The electric field gradient at Cl8 in 1,2-dichlorobenzene from density matrices under an energy cap

1,2-Dichlorobenzene, C₆H₄Cl₂, has the SMILES Clc1ccccc1Cl, whose order numbers its heavy atoms. It is held planar, with these (y, z) in Å and their images under y → −y: Cl1 (−1.58, 2.59), C2 (−0.70, 1.12), C3 (−1.39, −0.09), C4 (−0.70, −1.30). Hydrogens lie on the outer bisectors, with C–H = 1.09 Å. Ĥ is the Coulomb Hamiltonian of 10 π electrons (64 more are frozen) in 8 orbitals: π₁² π₂² π₃² π₄² π₅² of Hartree–Fock (RHF) in cc-pVDZ, and the 3 virtual π combinations closest to the STO-3G space. Its rounded integrals define a finite-basis problem, not the continuum one. Energies are in mEh, with totals counted from E(RHF) = −1148.555 Eh. The Fock levels are π₁ −575 (22% each on C2 and C7), π₂ −492 (43% each on Cl1 and Cl8), π₃ −471 (24% each on Cl1 and Cl8), π₄ −353 (31% each on C3 and C6), π₅ −339 (20% each on C2 and C7), π₆ 204 (25% each on C2 and C7), π₇ 213 (33% each on C3 and C6) and π₈ 434 (19% each on C4 and C5). Percentages are uncertified weights of orbitals on atoms and, below, of vectors in excitations i → a of the RHF determinant (only the largest are listed).

ψ is the lowest of 600 ¹A₁ states (in C₂v), and A is the electric field gradient at Cl8, Σq(3x² − r²)/r⁵ over all other charges q, about that nucleus, averaged over its C₂v images (in a.u.). Operators are projected on these states. Enclose ⟨A⟩ in ψ by semidefinite programs over the 580 elements of the one- and two-electron density matrices, given the electron number N, the spin S and an upper bound U on the energy. Bounds are rounded outwards. Widths are taken from the printed bounds; other table entries, intermediate steps and diagnostics use unrounded values.

The one-electron matrix of A has the rounded eigenvalues −2.72, −2.6, 0.002 (×2), 0.004 (×2), 0.01 (×2), and the nuclei and frozen electrons add 8.58. Filling the unrounded ones from either end with 5 pairs gives A₋ = −2.1 ≤ A ≤ A₊ = 8.7. Shell by shell, RHF gives 8.585 (nuclei and frozen electrons) − 2×0.720 (π₁) − 2×2.232 (π₂) − 2×1.209 (π₃) − 2×0.302 (π₄) − 2×0.627 (π₅) ≈ −1.59. Every state has ⟨O†O⟩ ≥ 0 for O ~ aa (D), a†a† (Q) and a†a (G), and ⟨O†O + OO†⟩ ≥ 0 for aaa (T1) and a†aa (T2). For O ~ a†a that keep its spin and spatial symmetry, the eigenstate ψ also obeys 12 Brillouin equations ⟨[Ĥ, O]⟩ = 0 (B) and, being the lowest, stability, ⟨[O†, [Ĥ, O]]⟩ ≥ 0 (St). So ⟨A⟩ lies between the extremes of A over all density matrices that pass these tests and have ⟨Ĥ⟩ ≤ U; no gap is needed. With U = −67.55, from full CI, verified dual solutions give these intervals, whose widths are in units of 0.0163, the distance from RHF's −1.5937 to the uncertified true −1.6100:
conditions | largest block | seconds | energy ≥ | ⟨A⟩ | width
D and occupations ≤ 2 | 20 | 0.63 | −3045 | [−2.1, 8.7] | 660
DQ | 20 | 0.48 | −303 | [−2.1, 0.5] | 160
DQG | 32 | 0.86 | −79 | [−1.87, −1.25] | 38
DQG + B | 32 | 0.71 | −79 | [−1.66, −1.49] | 10
DQG + T1 + T2 | 256 | 31 | −67.90 | [−1.67, −1.55] | 7.4
DQG + T1 + T2 + B | 256 | 30 | −67.90 | [−1.622, −1.596] | 1.6

B removes 73% of the DQG width. It cannot raise the energy bound, since the relaxed set is closed under orbital rotations. T1 and T2 take the distance from that bound to U from 11.45 to 0.35, for which a square-root law predicts a width of 0.62×√(0.35/11.45) ≈ 0.11; it is 0.12. Keeping occupations between 0 and 2, DQG + B gives [−1.67, −1.47] without D, [−1.68, −1.24] without Q and [−1.9, 0.1] without G.

On states of this N and S, with the squares O†O sorted by O's spin, the DQG certificates read, with rounded multipliers, A + 1.87 ⪰ 0.00911(U − Ĥ) + squares, whose mean in ψ includes 42% from singlet G, 25% from triplet G and 18% from singlet Q; and −1.25 − A ⪰ 0.0184(U − Ĥ) + squares, whose mean in ψ includes 42% from singlet G, 31% from triplet G and 11% from singlet D. DQG's extreme one-electron density matrices (uncertified) differ most in:
element | of A | at the minimum | in ψ | at the maximum
π₂–π₆ | 0.56 | −0.156 | −0.006 | 0.140
π₂–π₈ | 0.32 | −0.077 | −0.002 | 0.065
π₄–π₆ | 0.2 | −0.067 | 0.001 | 0.066
π₃–π₇ | 0.22 | −0.061 | −0.002 | 0.055
The minimum has |⟨[Ĥ, O]⟩| = 150 for the rotation of π₂ into π₆, and a violated doublet T2 condition, led by a†(π₇) a(π₈) a(π₄). The maximum has |⟨[Ĥ, O]⟩| = 150 for the rotation of π₂ into π₆, and a violated doublet T2 condition, led by a†(π₄) a(π₃) a(π₇).

Looser caps give these intervals, beside the extremes over genuine states under the same cap:
cap U | all ¹A₁ states (uncertified) | DQG | DQG + B | DQG + B + St
none | – | [−2.1, 8.7] | [−2.0, 8.5] | [−1.9, 4.5]
0 (RHF) | [−2.0, −0.6] | [−2.1, −0.4] | [−1.71, −1.07] | [−1.70, −1.07]
−63.5 (CISD) | [−1.78, −1.41] | [−1.91, −1.18] | [−1.67, −1.46] | [−1.66, −1.46]
−67.55 (full CI) | [−1.620, −1.600] | [−1.87, −1.25] | [−1.66, −1.49] | [−1.66, −1.49]

Under the RHF and CISD caps, DQG + B gives a narrower interval than perfect knowledge of which density matrices belong to states would. With no cap, B and St leave 59% of DQG's interval, and B alone 97%. The RHF value, −1.5937, is first excluded by DQG + T1 + T2 + B, and that proves that correlation in this space lowers ⟨A⟩ by 0.002 to 0.029 a.u. ⟨A⟩ is negative, as DQG is the first to prove.